Four spins coupled to two boson modes

X and Z are Pauli matrices, a string is a product of them, and a₁ and a₂ annihilate bosons. Enclose the lowest eigenvalue E₀ of
  (a) H = −2Z₁Z₂ + Z₁Z₄ − 2X₁ − X₂ − X₃ − 4X₄ + 2a₁†a₁ + (a₁ + a₁†)(Z₁ + Z₂ + Z₃ + Z₄) + 4a₂†a₂ + (a₂ + a₂†)(2Z₂ + Z₄)
  (b) H = −2Z₁Z₂ − Z₁Z₄ − 3X₁ − 4X₂ − X₃ − 4X₄ + a₁†a₁ + (a₁ + a₁†)(Z₁ + Z₂ + 2Z₃ + 2Z₄) + 4a₂†a₂ + (a₂ + a₂†)(Z₂ + 2Z₄)
  (c) H = Z₁Z₂ + Z₁Z₄ − 2X₁ − 2X₂ − 4X₃ − 4X₄ + a₁†a₁ + (a₁ + a₁†)(Z₁ + Z₂ + Z₃ + 2Z₄) + 2a₂†a₂ + (a₂ + a₂†)(Z₂ + Z₄)

Bounds are rounded outwards (lower ones down, upper ones up). Percentages come from the rounded numbers as printed.

(a) A mode of frequency ω that couples to a spin operator Q has ωa†a + (a + a†)Q = ω(a + Q/ω)†(a + Q/ω) − Q²/ω. The first term is nonnegative, and is dropped. Here Q²/ω is
  (Z₁ + Z₂ + Z₃ + Z₄)²/2 = 2 + Z₁Z₂ + Z₁Z₃ + Z₁Z₄ + Z₂Z₃ + Z₂Z₄ + Z₃Z₄, for a₁
  (2Z₂ + Z₄)²/4 = 5/4 + Z₂Z₄, for a₂
so H ≥ −13/4 + K, with K = −3Z₁Z₂ − 2X₁ − X₂ − X₃ − 4X₄ − Z₁Z₃ − Z₂Z₃ − 2Z₂Z₄ − Z₃Z₄. On any set of mutually anticommuting strings P, Σ⟨P⟩² ≤ 1, because the operator Σ⟨P⟩P has the mean Σ⟨P⟩² and squares to that same number. These inequalities can be added with weights. The weighted sets
  8 × {Z₁Z₂, X₁}
  2 × {Z₁Z₂, X₂}
  3 × {X₃, Z₁Z₃}
  2 × {X₂, Z₂Z₃}
  1 × {X₃, Z₂Z₃}
  8 × {X₄, Z₂Z₄}
  4 × {X₄, Z₃Z₄}
add up to 10⟨Z₁Z₂⟩² + 8⟨X₁⟩² + 4⟨X₂⟩² + 4⟨X₃⟩² + 12⟨X₄⟩² + 3⟨Z₁Z₃⟩² + 3⟨Z₂Z₃⟩² + 8⟨Z₂Z₄⟩² + 4⟨Z₃Z₄⟩² ≤ 28. By Cauchy–Schwarz, with each squared coupling divided by its coefficient in that sum,
  ⟨K⟩² ≤ 28·(9/10 + 4/8 + 1/4 + 1/4 + 16/12 + 1/3 + 1/3 + 4/8 + 1/4) = 651/5,
so E₀ ≥ −14.6606.

For an upper bound, give the spins (⟨Z⟩, ⟨X⟩) = (−0.96, 0.28), (−1, 0), (−0.96, 0.28), (−0.8, 0.6), so that ⟨Q⟩ is −3.72 for a₁ and −2.8 for a₂. A coherent state with a = −⟨Q⟩/ω adds −⟨Q⟩²/ω, and ⟨H⟩ = −2·(−0.96)·(−1) + (−0.96)·(−0.8) − 2·0.28 − 0.28 − 4·0.6 − 0.5·13.8384 − 0.25·7.84 = −13.2712.

Hence −14.6606 ≤ E₀ ≤ −13.2712, a gap of 10% of the trial energy's depth below the mean over all spin states with no bosons (at 0).

(b) Here Q²/ω is
  (Z₁ + Z₂ + 2Z₃ + 2Z₄)²/1 = 10 + 2Z₁Z₂ + 4Z₁Z₃ + 4Z₁Z₄ + 4Z₂Z₃ + 4Z₂Z₄ + 8Z₃Z₄, for a₁
  (Z₂ + 2Z₄)²/4 = 5/4 + Z₂Z₄, for a₂
so H ≥ −45/4 + K, with K = −4Z₁Z₂ − 5Z₁Z₄ − 3X₁ − 4X₂ − X₃ − 4X₄ − 4Z₁Z₃ − 4Z₂Z₃ − 5Z₂Z₄ − 8Z₃Z₄. The weighted sets
  2 × {Z₁Z₂, X₁}
  1 × {Z₁Z₂, X₂}
  3 × {X₁, Z₁Z₃}
  3 × {X₂, Z₂Z₃}
  4 × {Z₁Z₄, X₄}
  4 × {X₂, Z₂Z₄}
  2 × {X₃, Z₃Z₄}
  4 × {X₄, Z₃Z₄}
add up to 3⟨Z₁Z₂⟩² + 4⟨Z₁Z₄⟩² + 5⟨X₁⟩² + 8⟨X₂⟩² + 2⟨X₃⟩² + 8⟨X₄⟩² + 3⟨Z₁Z₃⟩² + 3⟨Z₂Z₃⟩² + 4⟨Z₂Z₄⟩² + 6⟨Z₃Z₄⟩² ≤ 23. By Cauchy–Schwarz,
  ⟨K⟩² ≤ 23·(16/3 + 25/4 + 9/5 + 16/8 + 1/2 + 16/8 + 16/3 + 16/3 + 25/4 + 64/6) = 15686/15,
so E₀ ≥ −43.5879.

For an upper bound, give the spins (⟨Z⟩, ⟨X⟩) = (0.96, 0.28), (0.96, 0.28), (1, 0), (0.96, 0.28), so that ⟨Q⟩ is 5.84 for a₁ and 2.88 for a₂. Then ⟨H⟩ = −2·0.96·0.96 − 0.96·0.96 − 3·0.28 − 4·0.28 − 4·0.28 − 34.1056 − 0.25·8.2944 = −42.024.

Hence −43.5879 ≤ E₀ ≤ −42.024, a gap of 3.7% of the trial energy's depth below the mean over all spin states with no bosons (at 0).

(c) Here Q²/ω is
  (Z₁ + Z₂ + Z₃ + 2Z₄)²/1 = 7 + 2Z₁Z₂ + 2Z₁Z₃ + 4Z₁Z₄ + 2Z₂Z₃ + 4Z₂Z₄ + 4Z₃Z₄, for a₁
  (Z₂ + Z₄)²/2 = 1 + Z₂Z₄, for a₂
so H ≥ −8 + K, with K = −Z₁Z₂ − 3Z₁Z₄ − 2X₁ − 2X₂ − 4X₃ − 4X₄ − 2Z₁Z₃ − 2Z₂Z₃ − 5Z₂Z₄ − 4Z₃Z₄. The weighted sets
  1 × {Z₁Z₂, X₁}
  2 × {X₁, Z₁Z₃}
  1 × {X₂, Z₂Z₃}
  1 × {X₃, Z₂Z₃}
  3 × {Z₁Z₄, X₄}
  2 × {X₂, Z₂Z₄}
  3 × {X₄, Z₂Z₄}
  4 × {X₃, Z₃Z₄}
add up to ⟨Z₁Z₂⟩² + 3⟨Z₁Z₄⟩² + 3⟨X₁⟩² + 3⟨X₂⟩² + 5⟨X₃⟩² + 6⟨X₄⟩² + 2⟨Z₁Z₃⟩² + 2⟨Z₂Z₃⟩² + 5⟨Z₂Z₄⟩² + 4⟨Z₃Z₄⟩² ≤ 17. By Cauchy–Schwarz,
  ⟨K⟩² ≤ 17·(1 + 9/3 + 4/3 + 4/3 + 16/5 + 16/6 + 4/2 + 4/2 + 25/5 + 16/4) = 6511/15,
so E₀ ≥ −28.8343.

For an upper bound, give the spins (⟨Z⟩, ⟨X⟩) = (0.96, 0.28), (0.96, 0.28), (0.96, 0.28), (0.96, 0.28), so that ⟨Q⟩ is 4.8 for a₁ and 1.92 for a₂. Then ⟨H⟩ = 0.96·0.96 + 0.96·0.96 − 2·0.28 − 2·0.28 − 4·0.28 − 4·0.28 − 23.04 − 0.5·3.6864 = −26.4.

Hence −28.8343 ≤ E₀ ≤ −26.4, a gap of 9.2% of the trial energy's depth below the mean over all spin states with no bosons (at 0).